Temple and Schur bounds for Ni₅ as a 5-site fragment of the honeycomb lattice

All 5 sites are Ni²⁺ (s = 1). H = Σ J Sᵢ·Sⱼ over 4 bonds (model values, cm⁻¹):
J = 12 on 3–5
J = 9 on 1–3
J = −4 on 2–4, 3–4
Bound E(S), the lowest energy of total spin S, and find the ground state's spin.

Bounds are rounded outwards (lower ones down, upper ones up), and the squared elements w and the terms of Schur's sum are rounded up. Errors and differences come from the printed numbers.

With S(…) summing spins, H is H₀ = 9 S(1,5)·S₃ − 4 S₂·S₄ plus V = −4 S₃·S₄ + 3 S₃·S₅. If S(1,5), S(1,3,5) and S(2,4) have spins a, b and c, H₀ has Kambe's levels ε = −4.5 a(a+1) + 4.5 b(b+1) − 2 c(c+1) − 1. Piece by piece,
  −4 S₃·S₄ ≥ −4×1×1 = −4
  3 S₃·S₅ ≥ −3×1×(1 + 1) = −6
So V ≥ −4 − 6 = −10.

By Weyl, a sector's nth level is at least its nth ε − 10; ρ is this bound for n = 2. Its first Kambe state has ⟨H⟩ = η ≥ E, where each bond of V adds J × projection factors × the dot product of the groups it joins. V's squared elements w to other states follow from 6j symbols, and only nonzero ones are listed. Temple gives E ≥ η − Σw/(ρ − η) if η < ρ. The Schur complement gives E ≥ L if L < ρ and Σ w/(ε − 10 − L) ≤ η − L.

S = 1, 15 multiplets: (a, b, c) = (2, 1, 2) at ε = −31, (2, 1, 1) at −23, (2, 1, 0) at −19, (1, 0, 1) at −14, …
  η = −31 − 4×(−1/2)×(1/2)×(−3) + 3×(1/2)×(−3) = −38.5, and ρ = −33.
  To (2, 1, 1) at −23: w = 4²×5/48 < 1.667
  To (1, 1, 2) at −13: w = 3²×5/12 = 3.75
  To (2, 2, 2) at −13: w = 4²×27/80 = 5.4
  To (2, 2, 1) at −5: w = 4²×1/80 = 0.2
  Temple: E ≥ −38.5 − 11.017/5.5 ≥ −40.504.
  Schur: L = −39.332 works, as 1.667/6.332 + 3.75/16.332 + 5.4/16.332 + 0.2/24.332 ≤ 0.2633 + 0.2297 + 0.3307 + 0.0083 = 0.832 ≤ 0.832.

S = 2, 15 multiplets: (a, b, c) = (2, 1, 2) at ε = −31, (2, 1, 1) at −23, (1, 0, 2) at −22, (1, 1, 2) at −13, …
  η = −31 − 4×(−1/2)×(1/2)×(−1) + 3×(1/2)×(−3) = −36.5, and ρ = −33.
  To (2, 1, 1) at −23: w = 4²×3/16 = 3
  To (1, 1, 2) at −13: w = 3²×5/12 = 3.75
  To (2, 2, 2) at −13: w = 4²×63/80 = 12.6
  To (2, 2, 1) at −5: w = 4²×9/80 = 1.8
  Temple: E ≥ −36.5 − 21.15/3.5 ≥ −42.543, worse than Weyl's −41.
  Schur: L = −38.226 works, as 3/5.226 + 3.75/15.226 + 12.6/15.226 + 1.8/23.226 ≤ 0.5741 + 0.2463 + 0.8276 + 0.0775 = 1.7255 ≤ 1.726.

S = 3, 10 multiplets: (a, b, c) = (2, 1, 2) at ε = −31, (1, 1, 2) at −13, (2, 2, 2) at −13, (2, 2, 1) at −5, …
  η = −31 − 4×(−1/2)×(1/2)×2 + 3×(1/2)×(−3) = −33.5, and ρ = −23.
  To (1, 1, 2) at −13: w = 3²×5/12 = 3.75
  To (2, 2, 2) at −13: w = 4²×9/10 = 14.4
  To (2, 2, 1) at −5: w = 4²×9/20 = 7.2
  Temple: E ≥ −33.5 − 25.35/10.5 ≥ −35.915.
  Schur: L = −35.327 works, as 3.75/12.327 + 14.4/12.327 + 7.2/20.327 ≤ 0.3043 + 1.1682 + 0.3543 = 1.8268 ≤ 1.827.

Diagonalization certifies −38.96492 ≤ E(1) ≤ −38.96491. Errors from that upper end, relative to η − E ≈ −38.5 + 38.96491 = 0.46491, with Schur and Ritz keeping the lowest Kambe states exactly:
  Weyl: ≥ −41 (438%)
  Temple: ≥ −40.504 (331%)
  1 state: ≥ −39.332 (79%), ≤ −38.5 (100%)
  2 states: ≥ −39.160 (42%), ≤ −38.663 (65%)
  3 states: ≥ −39.157 (41%), ≤ −38.669 (64%)
  6 states: ≥ −38.9707 (1.2%), ≤ −38.952 (2.8%)
  9 states: ≥ −38.9660 (0.23%), ≤ −38.9627 (0.48%)
  14 states: ≥ −38.96496 (0.011%), ≤ −38.96481 (0.022%)
Second-order perturbation theory, −38.5 − 1.667/8 − 3.75/18 − 5.4/18 − 0.2/26 ≈ −39.224, is too low by 56% of η − E.

For other spins Weyl gives E(0) ≥ −33 from (2, 1, 1), E(4) ≥ −23 from (2, 2, 2), E(5) ≥ 4 from (2, 3, 2). So S = 1 is lowest, by between −38.226 + 38.96491 = 0.73891 and −36.5 + 38.96492 = 2.46492 cm⁻¹.